A donor with 5 nuclei, in a field

An electron spin 1/2 has H = 200 Sᶻ + Σ A S·I (model values, MHz) with 1 × ³¹P (I = 1/2, A = 30) and 4 × ²⁹Si (I = 1/2, A = 15). Bound the lowest energy E at M = Sᶻ + Σ Iᶻ = −1, 0 and 1.

Bounds are rounded outwards (lower ones down, upper ones up), and the pieces' minima and the coefficients in Hψ/ψ are rounded down. Gains and percentages come from the printed bounds.

A star of bonds has no sign problem, so by Perron–Frobenius each group's total spin K is maximal in the lowest state, K = (1/2, 2). Give each a piece A S·K + βSᶻ − μm, with m = Sᶻ + Kᶻ. These sum to H − μM if Σβ = 200 + μ, and then E ≥ μM + the sum of their minima. Their lower Breit–Rabi levels are −A/4 − μm − ½√(A²(K+½)² + 2Aβm + β²), or AK/2 ± β/2 − μm in the stretched states m = ±(K+½). With μ = 0, β = (112, 88) gives E ≥ −65.475 − 61.000 = −126.475 at every M.

Barta's bound is E ≥ min Hψ/ψ for any ψ > 0, with the off-diagonal elements made negative. View a group as 2K qubits with n up, and take ψ = Π zⁿ. To the diagonal energy, flip-flops add −Σ|A|z(2K − n)/2 with the electron up, and −Σ|A|n/(2z) with it down.

M = −1. The basis state Sᶻ = −1/2, Kᶻ = (1/2, −1) gives E ≤ −(200 + 30×1/2 − 15×1)/2 = −100. With μ = −8.2 the minima are:
  A = 30, β = 85, at m = 0: −7.5 − ½√(30² + 85²) ≥ −52.570
  A = 15, β = 106.8, at m = −1/2: −3.75 − 4.1 − ½√(37.5² − 1602 + 106.8²) ≥ −60.790
So E ≥ −52.570 − 60.790 + 8.2 = −105.16. With z = (6.76, 3.9), Hψ/ψ is at least:
  electron up, Σn = 1: −140.9 + 116.4n₁ + 36.75n₂, least at (0, 1): −104.15
  electron down, Σn = 2: −77.5 − 17.219n₁ − 9.424n₂, least at (1, 1): −104.143
So E ≥ −104.15 by Barta. Diagonalizing 4 states certifies [−102.6120, −102.6119], with ⟨Kᶻ⟩ ≈ (0.46, −0.98).

M = 0. The basis state Sᶻ = −1/2, Kᶻ = (1/2, 0) gives E ≤ −(200 + 30×1/2)/2 = −107.5. With μ = −7.1 the minima are:
  A = 30, β = 85, at m = 0: −7.5 − ½√(30² + 85²) ≥ −52.570
  A = 15, β = 107.9, at m = −1/2: −3.75 − 3.55 − ½√(37.5² − 1618.5 + 107.9²) ≥ −60.756
So E ≥ −52.570 − 60.756 = −113.326. With z = (6.8, 6.8), Hψ/ψ is at least:
  electron up, Σn = 2: −228.5 + 117n₁ + 58.5n₂, least at (0, 2): −111.5
  electron down, Σn = 3: −77.5 − 17.206n₁ − 8.603n₂, least at (1, 2): −111.912
So E ≥ −111.912 by Barta. Diagonalizing 4 states certifies [−110.4233, −110.4232], with ⟨Kᶻ⟩ ≈ (0.47, 0.02).

M = 1. The basis state Sᶻ = −1/2, Kᶻ = (1/2, 1) gives E ≤ −(200 + 30×1/2 + 15×1)/2 = −115. With μ = −6.3 the minima are:
  A = 30, β = 91, at m = 0: −7.5 − ½√(30² + 91²) ≥ −55.409
  A = 15, β = 102.7, at m = 1/2: −3.75 + 3.15 − ½√(37.5² + 1540.5 + 102.7²) ≥ −58.682
So E ≥ −55.409 − 58.682 − 6.3 = −120.391. With z = (7.81, 13.5), Hψ/ψ is at least:
  electron up, Σn = 3: −444.65 + 132.15n₁ + 108.75n₂, least at (0, 3): −118.4
  electron down, Σn = 4: −77.5 − 16.921n₁ − 8.056n₂, least at (1, 3): −118.589
So E ≥ −118.589 by Barta. Diagonalizing 4 states certifies [−117.6500, −117.6499], with ⟨Kᶻ⟩ ≈ (0.48, 1.01).

Each bound's distance from the upper end of E's enclosure, relative to that end's gain below the basis state. The last two bounds optimize a log ψ that is quadratic in the n's:
M | gain | pieces | Barta | quadratic, lower | quadratic, upper
−1 | 2.6119 | 97.6% | 59% | −102.6120 (<0.01%) | −102.6119 (<0.01%)
0 | 2.9232 | 99.3% | 51% | −110.4233 (<0.01%) | −110.4232 (<0.01%)
1 | 2.6499 | 103% | 35% | −117.6501 (<0.01%) | −117.6499 (<0.01%)